Local energies of the spin-(3/2, ½, ½) Heisenberg trimerized chain

Each cell n ∈ ℤ has spins aₙ, bₙ and cₙ of lengths 3/2, ½ and ½ (ħ = 1), and

H = Σₙ [aₙ·bₙ + bₙ·cₙ + 0.25 cₙ·aₙ₊₁].

Bound the ground-state energy per cell, e, by Barta's inequality with Jastrow functions.

Bounds are rounded outwards (lower ones down, upper ones and ⟨H⟩ up). Gaps come from the printed bounds.

Turning a₁, c₁, b₂, a₃, c₃, b₄, … by π about z leaves no positive off-diagonal element. The ground state is then nonnegative, so for any ψ > 0, e is an average of the local energy Hψ/ψ per cell over configurations, and at least its minimum. For spins of length s and z component m, put ψ = φ Π √binomial(2s, s + m). A step from m to m ± 1 then contributes s ∓ m in place of a square root. A pattern lists the sites in the order a₁, b₁, c₁, a₂, … and repeats. Single and double arrows are m = ±½ and ±3/2.

For φ = 1 the local energy is 1.1875 on ⇑↑↑, −0.5625 on ⇑↑↓, −2.8125 on ⇑↓↑, −2.5625 on ⇑↓↓ and −3.5625 on ⇑↓↑⇓↑↓, and a search of all patterns finds nothing lower than −3.5625.

For φ = Πₙ u^((aᶻₙ)²), lowering aᶻₙ and raising bᶻₙ multiplies φ by u^(−2aᶻₙ + 1); lowering bᶻₙ and raising cᶻₙ, by 1; lowering cᶻₙ and raising aᶻₙ₊₁, by u^(2aᶻₙ₊₁ + 1) (with the values before the move).

pattern | local energy | at u = 5/3
⇑↑↑ | 1.1875 | 1.1875
⇑↑↓ | −0.1875 − 0.375u⁻² | −0.3225
⇑↓↑ | −1.3125 − 1.5u⁻² | −1.8525
⇑↓↓ | −0.6875 − 1.875u⁻² | −1.3625
↑↑↓ | −0.8125 − 0.5u² | −2.2014
↑↓↑ | −1.9375 − 0.125u² | −2.2847
⇑↓↑⇓↑↓ | −1.6875 − 1.875u⁻² | −2.3625
↑↑↓↓↓↑ | −0.4375 − 0.625u² | −2.1736

Each piece of the local energy depends on at most two consecutive spins, so a configuration is a path through overlapping words, and the lowest is a cycle. The table shows a few, including the lowest from a search of them all, the pattern ⇑↓↑⇓↑↓, so e ≥ −2.3625.

For φ = Πₙ u^((aᶻₙ)²) v^(2 aᶻₙbᶻₙ) w^(2 bᶻₙcᶻₙ), lowering aᶻₙ and raising bᶻₙ multiplies φ by u^(−2aᶻₙ + 1) v^(2aᶻₙ − 1) w^(2cᶻₙ); lowering bᶻₙ and raising cᶻₙ, by v^(−2aᶻₙ); lowering cᶻₙ and raising aᶻₙ₊₁, by u^(2aᶻₙ₊₁ + 1) v^(2bᶻₙ₊₁) w^(−2bᶻₙ).

pattern | local energy | at u = 8/7, v = 5/7, w = 7/10
⇑↑↑ | 1.1875 | 1.1875
⇑↑↓ | 0.3125 − 0.375u⁻²v⁻¹w − 0.5v⁻³ | −1.3409
⇑↓↑ | −0.8125 − 1.5u⁻²v²w − 0.5v³ | −1.4049
⇑↓↓ | −0.6875 − 0.375u⁻²vw⁻¹ − 1.5u⁻²v²w⁻¹ | −1.8175
↑↑↓ | −0.0625 − 0.5(v⁻¹ + u²v⁻²w) − 0.25v⁻¹w | −1.9035
⇑↓↑⇓↑↓ | −1.1875 − 0.375u⁻²vw − 1.5u⁻²v²w − 0.5v³ | −1.92343
↑↑↑↓↓↓ | 0.4375 − 0.25v⁻¹w⁻¹ − 0.5u²v⁻²w⁻¹ | −1.8911

With words of four spins, the search finds no cycle below the pattern ⇑↓↑⇓↑↓, so e ≥ −1.9235.

A matrix-product state of bond dimension 32 gives e ≤ −1.7406. Each row below optimizes one factor for every product of z components of its type and of even degree. Distances count places in the order above. The factors printed above were simplified, so a row of the same type can do better. A gap is the distance to −1.7406 as a fraction of |e| ≈ 1.7406.

products | factors | e ≥ | gap | some lowest patterns | ⟨H⟩ in ψ | time
one site | 1 | −2.313 | 33% | ⇑↓↑⇓↑↓, ↑↑↓↓↓↑ | −0.87499 | 0.01 s
pairs, distance ≤ 1 | 4 | −1.894 | 8.8% | ↑↑↓, ↓↓↑, ⇑↓↑⇓↑↓ | −1.619 | 0.01 s
pairs, distance ≤ 2 | 7 | −1.844 | 5.9% | ⇑↓↑⇓↑↓, ↑↑↓↓↓↑, ↑↓↓↓↑↑ | −1.555 | 0.03 s
pairs, distance ≤ 3 | 10 | −1.809 | 3.9% | ⇓↑↑, ⇑↑↓⇓↓↑, ⇑↓↑⇓↑↓ | −1.618 | 0.07 s
pairs, distance ≤ 4 | 13 | −1.809 | 3.9% | ⇑↑↓⇓↓↑, ⇑↓↑⇓↑↓, ↑↑↓↓↓↑ | not computed | 0.3 s
degree ≤ 4, distance ≤ 1 | 6 | −1.826 | 4.9% | ↑↓↑, ↓↑↓, ⇑↓↑⇓↑↓ | −1.629 | 0.03 s
degree ≤ 4, distance ≤ 2 | 14 | −1.800 | 3.4% | ⇑↑↑⇓↓↓, ⇑↑↓⇓↓↑, ⇑↓↑⇓↑↓ | −1.682 | 0.1 s

So local energies and that state give −1.800 ≤ e ≤ −1.7406. The lower bound comes from the optimized factors of the row “degree ≤ 4, distance ≤ 2”, by a separate certificate that is not printed. For comparison, locally translation-invariant density matrices on nine spins give e ≥ −1.7475 (2 s), a gap of 0.0069, which is 8.6 times narrower than the 0.0594 of local energies. Altogether, with those density matrices, −1.7475 ≤ e ≤ −1.7406.